When does the logarithmic well first bind in the d wave? Pointwise and averaged bounds

Take H = −∇² − g v(r) (ħ = 1, mass ½) in the continuum in three dimensions, with v(r) = −ln r for r < 1 and v = 0 beyond. Bound states with ℓ = 2 appear at g = g₁, g₂, …. Write the radial function at zero energy as r²f, and bound g₁ by iterating from f₀ = 1 − 5r²/7. Compare the start 1 − 5r⁴/9, and the case of ℓ = 3.

Bounds are rounded outwards (lower ones down, upper ones up), and Temple's parameter ρ is rounded down. Errors and gaps come from the printed numbers.

Let h = Gf be the bounded solution of −h″ − 6h′/r = v f on r ≤ 1 with h′(1) = −5h(1), which joins on to the radial function 1/r³ outside. G has a positive kernel and eigenvalues 1/gⱼ, so g₁ lies between the extremes of f/Gf for any positive f (Collatz–Wielandt). Put fₙ₊₁ = Gfₙ.

v f₀ = −ln(r) + 5r² ln(r)/7
f₁ = 23/560 − 9r²/196 + r² ln(r)/14 + 65r⁴/9072 − 5r⁴ ln(r)/252
f₀/f₁ has its minimum 1/(23/560) = 560/23 ≈ 24.348 at r = 0, and has its maximum (2/7)/(46/19845) = 2835/23 ≈ 123.26 at r = 1.
v f₁ = −23 ln(r)/560 + 9r² ln(r)/196 − r² ln²(r)/14 − 65r⁴ ln(r)/9072 + 5r⁴ ln²(r)/252
f₂ = 991/893025 − 207r²/109760 + 23r² ln(r)/7840 + 31r⁴/35721 − 43r⁴ ln(r)/15876 + r⁴ ln²(r)/504 − 25535r⁶/434693952 + 1735r⁶ ln(r)/6586272 − 5r⁶ ln²(r)/16632
f₁/f₂ has its minimum (23/560)/(991/893025) = 586845/15856 ≈ 37.011 at r = 0, and has its maximum (46/19845)/(273512/8320313925) = 9643095/136756 ≈ 70.513 at r = 1. Then f₃ and f₄ are found in the same way, but not written out.

G is symmetric, so aᵢ₊ⱼ = ∫₀¹ r⁶ v fᵢ fⱼ dr depends only on i + j, and each aₖ/aₖ₊₁ is a Rayleigh quotient above g₁.
a₀ = 1/49 − 10/567 + 25/5929 = 3356/480249 ≈ 0.006988042
a₁ ≈ 0.0001067273, a₀/a₁ ≈ 65.47567
a₂ ≈ 1.812719×10⁻⁶, a₁/a₂ ≈ 58.87691
a₃ ≈ 3.209747×10⁻⁸, a₂/a₃ ≈ 56.47545
a₄ ≈ 5.785388×10⁻¹⁰, a₃/a₄ ≈ 55.48024

Temple's inequality needs a number ρ ≤ g₂. Here Tr G = ∫₀¹ r v dr/5 = 1/20 = 0.05, so g₁ ≤ a₁/a₂ ≤ 58.88 gives g₂ ≥ 1/(1/20 − 1/58.88) ≥ 30.2, which is no use, being below g₁. Likewise Tr G² = 9/19600 ≈ 0.00045918 gives g₂ ≥ 76.5. Likewise Tr G³ = 373/53581500 ≈ 6.9614×10⁻⁶ gives g₂ ≥ 78.5. With ρ = 78.5, g₁ ≥ (ρaₖ₊₁ − aₖ)/(ρaₖ₊₂ − aₖ₊₁) if the numerator is positive, and k = 0 gives about 0.00139005/0.0000355712. The row for fₙ gives the extremes of fₙ₋₁/fₙ, and then Temple's lower and Rayleigh's upper bound from the unrounded moments up to a₂ₙ, each pair with its relative gap.

iterate | least ratio | greatest | gap/g₁ | Temple | Rayleigh | gap/g₁
f₁ | 24.3 | 123.3 | 181% | 39.0 | 58.9 | 36%
f₂ | 37.0 | 70.6 | 61% | 53.0 | 55.49 | 4.6%
f₃ | 44.7 | 60.5 | 29% | 54.37 | 54.85 | 0.88%
f₄ | 49.3 | 57.1 | 14% | 54.604 | 54.705 | 0.18%

A validated node count gives 54.6658 < g₁ < 54.6659, and g₂ ≈ 114.9. Measured from the middle of that interval, the last step divided the least ratio's error by 1.9 and Rayleigh's by 4.7. Knowing g₂ ≥ 114 would raise Temple's bound at f₂ to 54.53, and cut its error from 3.0% to 0.25%.

Starting instead from f₀ = 1 − 5r⁴/9:
v f₀ = −ln(r) + 5r⁴ ln(r)/9
f₁ = 19/405 − 9r²/196 + r² ln(r)/14 + 85r⁶/39204 − 5r⁶ ln(r)/594
f₀/f₁ has its minimum 1/(19/405) = 405/19 ≈ 21.316 at r = 0, and has its maximum (4/9)/(844/266805) = 29645/211 ≈ 140.50 at r = 1. Then f₂ is found in the same way, but not written out.
a₀ = 1/49 − 10/1089 + 1/729 = 54448/4322241 ≈ 0.01259717
a₁ ≈ 0.00018065856, a₀/a₁ ≈ 69.72916
a₂ ≈ 2.9931952×10⁻⁶, a₁/a₂ ≈ 60.35642
So a₁/a₂ gives g₁ ≤ 60.4, an error of 10% instead of 7.7%, and f₁/f₂ lies between 35.0 and 73.6, a gap of 71% instead of 61%.

For ℓ = 3, the radial function is r³f, −h″ − 8h′/r = v f with h′(1) = −7h(1), and aᵢ₊ⱼ = ∫₀¹ r⁸ v fᵢ fⱼ dr. From f₀ = 1 − 7r²/9:
v f₀ = −ln(r) + 7r² ln(r)/9
f₁ = 29/1008 − 11r²/324 + r² ln(r)/18 + 35r⁴/5808 − 7r⁴ ln(r)/396
f₀/f₁ has its minimum 1/(29/1008) = 1008/29 ≈ 34.759 at r = 0, and has its maximum (2/9)/(58/68607) = 7623/29 ≈ 262.86 at r = 1. Then f₂ is found in the same way, but not written out.
a₀ = 1/81 − 14/1089 + 49/13689 = 5084/1656369 ≈ 0.003069364
a₁ ≈ 0.000024545180, a₀/a₁ ≈ 125.0496
a₂ ≈ 2.2634478×10⁻⁷, a₁/a₂ ≈ 108.4416
a₃ ≈ 2.2238388×10⁻⁹, a₂/a₃ ≈ 101.7811
a₄ ≈ 2.2533242×10⁻¹¹, a₃/a₄ ≈ 98.69147
Tr G³ = 1901/1331250228 ≈ 1.4280×10⁻⁶ and g₁ ≤ a₁/a₂ ≤ 108.45 allow ρ = 115. Temple's quotient at f₂ is about (2.93967×10⁻⁸)/(3.67484×10⁻¹⁰), so the moments give 79.9 ≤ g₁ ≤ 98.7, while f₁/f₂ lies between 54.9 and 138.1. These gaps are 20% and 87% of the node count's g₁ ≈ 95.40.